Li₄Be¹⁵⁺ as a trigonal bipyramid: a lower bound from the local energy, built term by term

An electron moves around these fixed nuclei, with positions (x, y, z) in bohr:
  1: charge 4 at (0.163, 0, 0)
  2: charge 3 at (−0.149, 0.18, 0)
  3: charge 3 at (−0.149, −0.18, 0)
  4: charge 3 at (−0.045, 0, 0.295)
  5: charge 3 at (−0.045, 0, −0.295)
E is the ground-state energy. In atomic units, without the constant repulsion between the nuclei, H = −∇²/2 + V, where V is the sum over the nuclei of −(charge)/(distance from the nucleus). Write Δ for ∇².
A variational calculation with many Gaussians gives E ≈ −44.09 (computed). The task is to prove a lower bound without a basis set.

Terms that are alike share a coefficient, and are written as sums:
  Σ is over all the nuclei
  Σ_A is over nucleus 1
  Σ_B is over nuclei 2 and 3
  Σ_C is over nuclei 4 and 5
  Σ_K is over the pairs (1, 2) and (1, 3), 0.36 apart
  Σ_L is over the pairs (1, 4) and (1, 5), 0.36 apart
  Σ_N is over the pairs (2, 4), (2, 5), (3, 4) and (3, 5), 0.36 apart
Inside a sum, a is the electron's distance from the first nucleus and b from the second. So |∇a| = 1 and Δa = 2/a, and c = ∇a·∇b is the cosine of the angle between the directions to the two nuclei. Also r² = x² + y² + z².

The local energy of φ = exp(−S) is
  W = Hφ/φ = V + ΔS/2 − |∇S|²/2.
For any state ψ, integration by parts gives ⟨ψ|H − W|ψ⟩ = ∫|∇ψ − ψ∇φ/φ|²/2 ≥ 0, so E ≥ inf W (Barta's inequality). Here S must be finite inside the region. It may have cusps, but no kink across a surface, which would add a delta function to W. W is concave in the coefficients of S, so optimizing them is a convex problem with one constraint for each configuration, and only a few constraints are active. Adding a multiple of f to S changes W at the rate Δf/2 − ∇S·∇f. It can raise the best bound by at most its coefficient times the sum of these rates, weighted by the active constraints' Lagrange multipliers. Limits are for ε → 0⁺. Where W diverges, the constraint is that its leading coefficient is not negative, and the rates are those of that coefficient. The rates use the printed coefficients. Multipliers and optimized values are only computed. The multipliers add up to 1, apart from those where W diverges, and negligible ones are left out. “Proved” means that W ≥ the bound was verified for all configurations by interval arithmetic on boxes, with 1/r as a coordinate far away, and with each pole bounded through its coefficient. Proved bounds are rounded down, and the gaps and their percentages come from the bounds and E as printed.

Start with S = α Σ_A(a) + β Σ_B(a) + γ Σ_C(a), a product of orbitals on all the nuclei. W's poles at the nuclei must not be negative, so α ≥ 4, β ≥ 3 and γ ≥ 3. But far away all the ∇a are parallel, so |∇S|² tends to at least 256, and the best bound is only −128. S needs each cusp only near its own nucleus.

Each new term comes from a scan of simple ones, with additive constants sized from the variational calculation. Every candidate in turn is added, with all the coefficients roughly optimized, and one is picked by how close its bound comes to the computed E, with a penalty for a long formula. The other candidates shown are sampled afterwards, favouring those that gain, but leaving out any that beat it or nearly tie. Pairs of the candidates shown are tried too, though some may be skipped. A pair is kept only if it looks clearly better than those tried that include the term picked and have no tiny coefficient. The search also tries dropping a term that it added earlier. These tries are reported only when they are adopted.

Round 1. About 320 candidates are tried for a term δf, including these:
  f = Σ_C(a²/(1 + a)), Δf = Σ_C(6/(1 + a) − 6a/(1 + a)² + 2a²/(1 + a)³).
  f = ln(Σ(1/(1 + a)⁴)), for which, with m for the sum, ∇m = Σ((−4/(1 + a)⁵)∇a), Δm = Σ(20/(1 + a)⁶ − 8/(a(1 + a)⁵)) and Δf = Δm/m − |∇m|²/m².
  f = ln(2 Σ_A(exp(−4a)) + Σ_B(exp(−4a)) + Σ_C(exp(−4a))).
  f = Σ_N(a/(a + b)), Δf = Σ_N(2/(a(a + b)) − 2(2 + c)/(a + b)² − 2a/(b(a + b)²) + 4a(1 + c)/(a + b)³).
  f = Σ_K(1/(a² + b²)), Δf = Σ_K(−12/(a² + b²)² + 8a²/(a² + b²)³ + 8b²/(a² + b²)³ + 16abc/(a² + b²)³).
With all the coefficients optimized again:
  f | best δ | bound
  Σ_C(a²/(1 + a)) | −15 | −55.2
  ln(Σ(1/(1 + a)⁴)) | −1.8 | −47.2
  ln(2 Σ_A(exp(−4a)) + Σ_B(exp(−4a)) + Σ_C(exp(−4a))) | −1.4 | −45.2
  Σ_N(a/(a + b)) | no gain (meaning under about 1% of what is left to gain)
  Σ_K(1/(a² + b²)) | no gain
Keep ln(2 Σ_A(exp(−4a)) + Σ_B(exp(−4a)) + Σ_C(exp(−4a))), so that S = α Σ_A(a) + β Σ_B(a) + γ Σ_C(a) + δ ln(2 Σ_A(exp(−4a)) + Σ_B(exp(−4a)) + Σ_C(exp(−4a))).
With δ = −1.42, γ = 0.3, β = 0.6 and α = 0.4, E ≥ −45.26 is proved, which leaves a gap of 1.2 to the computed E.
At the optimum, the active constraints are:
  (1) (0.016, 0.156, 0.128), 0.21 from nucleus 2: multiplier 0.65
  (2) (−0.12, 0.276, 0), 0.10 from nucleus 2: multiplier 0.27
  (3) (0.26, 0, 0), 0.097 from nucleus 1: multiplier 0.05
  (4) (−0.02, 0, 0.346), 0.057 from nucleus 4: multiplier 0.03

Round 2. About 280 candidates are tried for a term ηf, including these:
  f = Σ_K(1/(a + b)), Δf = Σ_K(−2/(a(a + b)²) − 2/(b(a + b)²) + 4(1 + c)/(a + b)³).
  f = ln(Σ(1/(0.1 + a)⁴)), for which, with m for the sum, ∇m = Σ((−4/(0.1 + a)⁵)∇a), Δm = Σ(20/(0.1 + a)⁶ − 8/(a(0.1 + a)⁵)) and Δf = Δm/m − |∇m|²/m².
  f = ln(Σ_A(exp(−8a)) + Σ_B(exp(−8a)) + 0.2 Σ_C(exp(−8a))).
  f = ln(Σ_A(exp(−5a)) + Σ_B(exp(−5a)) + 0.5 Σ_C(exp(−5a))).
  f = Σ_N(ab/(1 + a + b)), Δf = Σ_N(2a/(b(1 + a + b)) + 2b/(a(1 + a + b)) + 2c/(1 + a + b) − 2a(2 + c)/(1 + a + b)² − 2b(2 + c)/(1 + a + b)² + 4ab(1 + c)/(1 + a + b)³).
  f = √(0.2 + r²), Δf = 3/√(0.2 + r²) − r²/((0.2 + r²)√(0.2 + r²)).
  f = Σ_N(a/(1 + b)), Δf = Σ_N(2/(a(1 + b)) − 2a/(b(1 + b)²) − 2c/(1 + b)² + 2a/(1 + b)³).
With all the coefficients optimized again:
  f | rates at (1), (2), (3), (4) | weighted sum | best η | bound
  Σ_K(1/(a + b)) | 11, 33, 57, 34 | 20 | 0.012 | −45.04
  ln(Σ(1/(0.1 + a)⁴)) | 45, −13, −0.45, −180 | 20 | 0.0028 | −45.17
  ln(Σ_A(exp(−8a)) + Σ_B(exp(−8a)) + 0.2 Σ_C(exp(−8a))) | 7.1, −19, −16, −25 | −2.1 | −0.046 | −45.14
  ln(Σ_A(exp(−5a)) + Σ_B(exp(−5a)) + 0.5 Σ_C(exp(−5a))) | 0.99, −4.1, −1.8, −14 | −0.97 | −0.16 | −45.05
  Σ_N(ab/(1 + a + b)) | 1.0, −0.24, −5.0, 2.8 | 0.42 | 0.21 | −45.13
  √(0.2 + r²) | 1.0, −1.0, −0.99, −1.9 | 0.27 | 2.2 | −44.76
  Σ_N(a/(1 + b)) | 0.57, −0.25, −11, −20 | −0.85 | −0.13 | −45.13
Keep √(0.2 + r²), so that S = α Σ_A(a) + β Σ_B(a) + γ Σ_C(a) + δ ln(2 Σ_A(exp(−4a)) + Σ_B(exp(−4a)) + Σ_C(exp(−4a))) + η√(0.2 + r²).
With η = 2, δ = −1.58, γ = 0, β = 0.3 and α = −0.25, E ≥ −44.8 is proved, which leaves a gap of 0.71.

Round 3. About 270 candidates are tried for a term ζf, including these:
  f = Σ_B(1/(0.2 + a²)), Δf = Σ_B(8a²/(0.2 + a²)³ − 6/(0.2 + a²)²).
  f = ln(Σ(1/(0.5 + a))), for which, with m for the sum, ∇m = Σ((−1/(0.5 + a)²)∇a), Δm = Σ(2/(0.5 + a)³ − 2/(a(0.5 + a)²)) and Δf = Δm/m − |∇m|²/m².
  f = Σ_A(√(0.2 + a²)), Δf = Σ_A(3/√(0.2 + a²) − a²/((0.2 + a²)√(0.2 + a²))).
  f = Σ_B(1/(0.05 + a²)), Δf = Σ_B(8a²/(0.05 + a²)³ − 6/(0.05 + a²)²).
With all the coefficients optimized again:
  f | best ζ | bound
  Σ_B(1/(0.2 + a²)) | −0.017 | −44.60
  ln(Σ(1/(0.5 + a))) | 0.76 | −44.67
  Σ_A(√(0.2 + a²)) | −0.59 | −44.61
  Σ_B(1/(0.05 + a²)) | 0.0011 | −44.73
Keep Σ_B(1/(0.2 + a²)), so that S = α Σ_A(a) + β Σ_B(a) + γ Σ_C(a) + δ ln(2 Σ_A(exp(−4a)) + Σ_B(exp(−4a)) + Σ_C(exp(−4a))) + η√(0.2 + r²) + ζ Σ_B(1/(0.2 + a²)).
With ζ = −0.018, η = 2.2, δ = −1.6, γ = 0.01, β = 0.11 and α = −0.32, E ≥ −44.62 is proved, which leaves a gap of 0.53.

So far, S = −0.32 Σ_A(a) + 0.11 Σ_B(a) + 0.01 Σ_C(a) − 1.6 ln(2 Σ_A(exp(−4a)) + Σ_B(exp(−4a)) + Σ_C(exp(−4a))) + 2.2√(0.2 + r²) − 0.018 Σ_B(1/(0.2 + a²))
gives E ≥ −44.62. The gap is 1.2% of the binding energy, −E.

The search went further. Those steps are left out, as each gained little or was not proved, but they did lead to a better bound. The best one proved is E ≥ −44.48, which leaves a gap of 0.39, and comes from
  S = −0.347 Σ_A(a) + 0.018 Σ_B(a) − 0.012 Σ_C(a) − 1.64 ln(2 Σ_A(exp(−4a)) + Σ_B(exp(−4a)) + Σ_C(exp(−4a))) + 2.7√(0.2 + r²) − 0.014 Σ_B(1/(0.2 + a²)) − 0.4 Σ_A(a²/(1 + a)) + 0.006 Σ_L(ln(0.05 + (a − b)²)).